Closed walks for free fermions on the infinite square lattice with diagonal bonds

Each site has one fermion mode, and the number of particles is free. Letters name the sites of a cell, subscripts give the cell's coordinates, and H is the sum of h over all translations. Enclose the ground-state energy per cell, e₀, for
  h = (−a₀₀†a₁₀ − a₀₀†a₀₁ − a₀₀†a₁₁ − a₁₀†a₀₁ + h.c.) + 2a₀₀†a₀₀

Bounds, including intermediate ones, are rounded outwards (lower ones down, upper ones up). Percentages come from the rounded numbers as printed.

Let T be the one-particle matrix, with traces per cell. Filling its negative levels gives e₀ = (tr T − S)/2, with S = tr |T|. S is bounded through the traces of powers of T, which are sums over closed walks. Here tr T = 2. Applied to each site's unit vector, T, T² and T³ give the nonzero amplitudes (with × marking repeats)
  site a: {−1 ×8, 2}, {−2 ×4, 1 ×4, 2 ×8, 3 ×4, 12}, {−27 ×4, −15 ×4, −7 ×4, −6 ×8, −3 ×8, −1 ×4, 6 ×4, 32}
Their squared norms add up to tr T² = 12, tr T⁴ = 232 and tr T⁶ = 5544. By Hölder's inequality, √((tr T²)³/tr T⁴) ≤ S ≤ √(n tr T²) for n sites. That is √(12³/232) ≤ S ≤ √(1·12), or 2.7291 ≤ S ≤ 3.4642.

By the rows' sums of absolute values, every level has a size x between 0 and 10. Sum over the levels a polynomial that is nonnegative there, and whose only odd power is x:
  (2x − 7)²(10 − x)(x + 17) = −4x⁴ + 827x² − 5103x + 8330, so S ≤ (−4·232 + 827·12 + 8330)/5103 ≤ 3.3953
  (x² − 8x + 14)²(x² + 16x + 78) = x⁶ − 86x⁴ + 3788x² − 14336x + 15288, so S ≤ (5544 − 86·232 + 3788·12 + 15288)/14336 = 181/56 ≤ 3.2322
Finally, e₀ = (2 − S)/2.

Hence −0.6161 ≤ e₀ ≤ −0.3645, a gap of 18% of the upper bound's depth below the spectrum's mean (at 1). A grid of wavevectors gives −0.568 (uncertified).